The low levels of Li₂H₃⁸⁺ as an uneven chain

Nuclei 1–5, of charges 3, 1, 3, 1, 1, are fixed on the z axis at 0, 0.5, 1.25, 1.75 and 2.75. An electron in ℝ³, at distances r₁, …, r₅ from them, has H = −½Δ − 3/r₁ − 1/r₂ − 3/r₃ − 1/r₄ − 1/r₅ in atomic units. Which levels lie below −3.645, and in what order?

Bounds are rounded outwards (lower ones down, upper ones up). Gaps come from the printed bounds.

The point group is C∞v, and no two sites are equivalent. Sectors with axial angular momentum 0, 1, 2 are σ, π, δ; π is 2-fold. The second level of σ is called 2σ. One s orbital on each of the 5 sites spans 5×σ, and the 15 p orbitals span 5×σ and 5×π.

The table gives the distances Rᵢⱼ and, from their unrounded values, the potential of the other charges Zⱼ and ⟨H⟩ (rounded up) in each nucleus's own 1s orbital.
site | to 1 | to 2 | to 3 | to 4 | to 5 | Σ Zⱼ/Rᵢⱼ | 1s energy
1 | 0 | 0.5 | 1.25 | 1.75 | 2.75 | 5.34 | −9.57
2 | 0.5 | 0 | 0.75 | 1.25 | 2.25 | 11.2 | −6.70
3 | 1.25 | 0.75 | 0 | 0.5 | 1.5 | 6.40 | −10.5
4 | 1.75 | 1.25 | 0.5 | 0 | 1 | 9.51 | −6.14
5 | 2.75 | 2.25 | 1.5 | 1 | 0 | 4.54 | −4.48

By Birman–Schwinger, the levels below −(2.7)²/2 are as many as the eigenvalues above 2.7 of Σ ZᵢPᵢₙ/n, where Zᵢ is site i's charge and Pᵢₙ projects on its shell n of Sturmians (hydrogen orbitals with exponent 2.7) in the inner product of −½Δ + 3.645. Past shell N, replacing 1/n by 0 can only lower that count, and by 1/(N+1) only raise it. The larger count is finite once 9/(N+1) < 2.7, from N = 3 on. Interval arithmetic gives these numbers of levels in each sector, and of states in all:
N | σ | π | others | states | time
2 | ≥2 | ≥0 | ≥0 | ≥2 | 9 ms
3 | 3–7 | 1–2 | 0–1 | 5–13 | 20 ms
4 | 4–6 | 1–2 | 0 | 6–10 | 30 ms
6 | 5 | 2 | 0 | 9 | 50 ms
Once angular momentum 3 has no level, the centrifugal term empties all higher ones. So exactly 9 states, not counting spin, lie below −3.645.

Moving the exponent from 2.7 until a count changes encloses each level E.
level | N=4 (0.2 s) | N=8 (0.3 s) | N=20 (7.8 s) | functions | last gap/(−E)
1σ | [−11.5, −10.0] | [−11.04, −10.86] | [−10.983, −10.967] | 1050 | 0.1%
2σ | [−10.4, −8.2] | [−9.65, −9.27] | [−9.527, −9.496] | 1050 | 0.3%
3σ | [−6.25, −4.67] | [−5.83, −5.65] | [−5.775, −5.763] | 1050 | 0.2%
4σ | [−5.35, −3.86] | [−4.77, −4.51] | [−4.677, −4.657] | 1050 | 0.4%
5σ | [−4.54, −3.17] | [−4.23, −4.09] | [−4.1920, −4.1862] | 1050 | 0.1%
1π | [−5.69, −5.11] | [−5.567, −5.531] | [−5.55940, −5.55867] | 950 | 0.01%
2π | [−4.35, −3.37] | [−4.115, −4.044] | [−4.0993, −4.0977] | 950 | 0.04%
Of 10 pairs of levels in different sectors, these columns order 6, 9 and 10. N = 20 proves 1σ < 2σ < 3σ < 1π < 4σ < 5σ < 2π.

The first excitation, to 2σ, costs between 1.44 and 1.49.

With all lengths times 0.5, N = 20 gives 1σ in [−16.3611, −16.3550], 2σ in [−11.256, −11.244], 3σ in [−6.6458, −6.6414], 1π in [−7.33733, −7.33698], 4σ in [−5.2290, −5.2215], 5σ in [−4.5569, −4.5528] and 2π in [−4.49856, −4.49813]. So on the way 3σ crosses 1π.